Vibrational levels v = 0 to 7 of ¹²C³⁷Cl⁻

The ³Σ⁻ state of ¹²C³⁷Cl⁻, not rotating and with electron spin ignored, is modelled in cm⁻¹ on the whole line by

H = −6.029 d²/dx² + V, V = 9210y² + 600y³ + 1700y⁴ + 800y⁵ + 200y⁶, y = 1 − e⁻ˣ < 1.

Here x = 1.8(r − 1.889) for a bond length r in Å, and the reduced mass 9.0592 u gives the kinetic coefficient K = 6.029. V was fitted to CCSD(T)/def2-TZVPPD energies from 1.61 to 2.46 Å (rms error 0.8 cm⁻¹ about its unrounded minimum) and made to keep a single well outside that range; the rounded numbers define H.

Enclose the eigenvalues E₀ < … < E₇. Could a single Morse curve have these 8 levels? All claims are about this model, not about experiment.

Bounds, including derived ones and any figure marked "at least", are rounded outwards (lower ones down, upper ones up). Unless stated otherwise, widths and differences come from the printed numbers.

A lower bound on E₇ from a trial function needs one on E₈ first. The Morse curve M = 9900(y + 0.011)² − 109 lies under V, since V − M ≈ 107.8 − 217.8y − 690y² + 600y³ + 1700y⁴ + 800y⁵ + 200y⁶ is never negative for y ≤ 1 (Sturm's theorem). Its levels, 493.9937(v + ½) − 6.029(v + ½)² − 109, are lower bounds by the min–max principle: E₀ ≥ 136.4, E₁ ≥ 618.4, E₂ ≥ 1088.3, E₃ ≥ 1546.1, E₄ ≥ 1991.8, E₅ ≥ 2425.5, E₆ ≥ 2847.2, E₇ ≥ 3256.8 and E₈ ≥ 3654.3.

As trial functions take φ_v = exp(−(40.2 − v)x − 40.4e⁻ˣ) L_v^(80.4 − 2v)(80.8e⁻ˣ), with L a Laguerre polynomial. They are the eigenfunctions of a Morse curve close to 9840.3(y + 0.00743)², and their mean energies ε and variances σ² are rational. Kato's inequalities, ε − σ²/(β − ε) ≤ E_v ≤ ε + σ²/(ε − α) for E_(v−1) ≤ α < ε < β ≤ E_(v+1), pass each level's best bound so far to its neighbour. Going down, the first step is 3319.751 − 2380.4/(3654.3 − 3319.751) for E₇. Going up from E₀ ≤ 235.53, the first step is 698.989 + 638.71/463.459 for E₁.

v | ε | σ² | lower | upper
0 | 235.527 | 260.5 | 234.96 | 235.53
1 | 698.989 | 638.71 | 697.58 | 700.37
2 | 1154.700 | 840.68 | 1152.81 | 1156.56
3 | 1602.754 | 844.06 | 1600.82 | 1604.65
4 | 2043.230 | 748.48 | 2041.49 | 2044.94
5 | 2476.192 | 761.42 | 2474.39 | 2477.96
6 | 2901.687 | 1181.6 | 2898.81 | 2904.48
7 | 3319.751 | 2380.4 | 3312.63 | 3325.49

Lehmann's method uses all functions at once: if (H − λ)(H − 3654.3) is negative on a j-dimensional space, at least j levels lie between λ and 3654.3, and as at most 8 lie below that, E_(8−j) > λ. Take exp(−(33.2 + k)x − 40.4e⁻ˣ) for k = 0, …, N − 1, which span φ₀ to φ₇ at N = 8. With Ritz values from above, the widths for some of the levels, in parts per million of the fundamental (463.6 cm⁻¹), are as follows. The first row is the table above, and the others are taken before rounding. Only the first row's time includes optimizing the exponents.

functions | E₀ | E₁ | E₃ | E₅ | E₆ | E₇ | time
one each | 1200 | 6000 | 8300 | 7700 | 12000 | 28000 | 700 ms
N = 8 | 0.0022 | 0.034 | 2.6 | 900 | 2100 | 12000 | 9 ms
N = 12 | <0.001 | <0.001 | <0.001 | 0.36 | 14 | 720 | 10 ms
N = 16 | <0.001 | <0.001 | <0.001 | 0.0013 | 0.0084 | 3.8 | 20 ms
N = 20 | <0.001 | <0.001 | <0.001 | <0.001 | <0.001 | 0.0011 | 20 ms

Combining the same 8 functions divides the width by 550000 for E₀, and by 2.3 for E₇. For v = 3 and 4, ε is provably below E_v (by up to 0.099), so the mean alone would have been a false upper bound. The best of these enclosures for ¹²C³⁷Cl⁻, rounded outwards, are:

v | E_v | E_v − 2E_(v−1) + E_(v−2)
0 | [235.03404, 235.03405] | –
1 | [698.64403, 698.64404] | –
2 | [1154.58929, 1154.58930] | [−7.66475, −7.66471]
3 | [1602.83334, 1602.83335] | [−7.70123, −7.70119]
4 | [2043.32943, 2043.32944] | [−7.74798, −7.74794]
5 | [2476.02257, 2476.02258] | [−7.80297, −7.80293]
6 | [2900.85110, 2900.85111] | [−7.86463, −7.86459]
7 | [3317.74796, 3317.74797] | [−7.93169, −7.93165]

A Morse spectrum has equal second differences, so these levels are not one. Extrapolating it from the lowest three gives 21E₂ − 35E₁ + 15E₀ for v = 7. That lies in [3319.34429, 3319.34500], and is too high by at least 1.5 cm⁻¹.

Gaps and ratios use the printed bounds unless stated. Intermediate decimals and uncertified values are each rounded from full precision.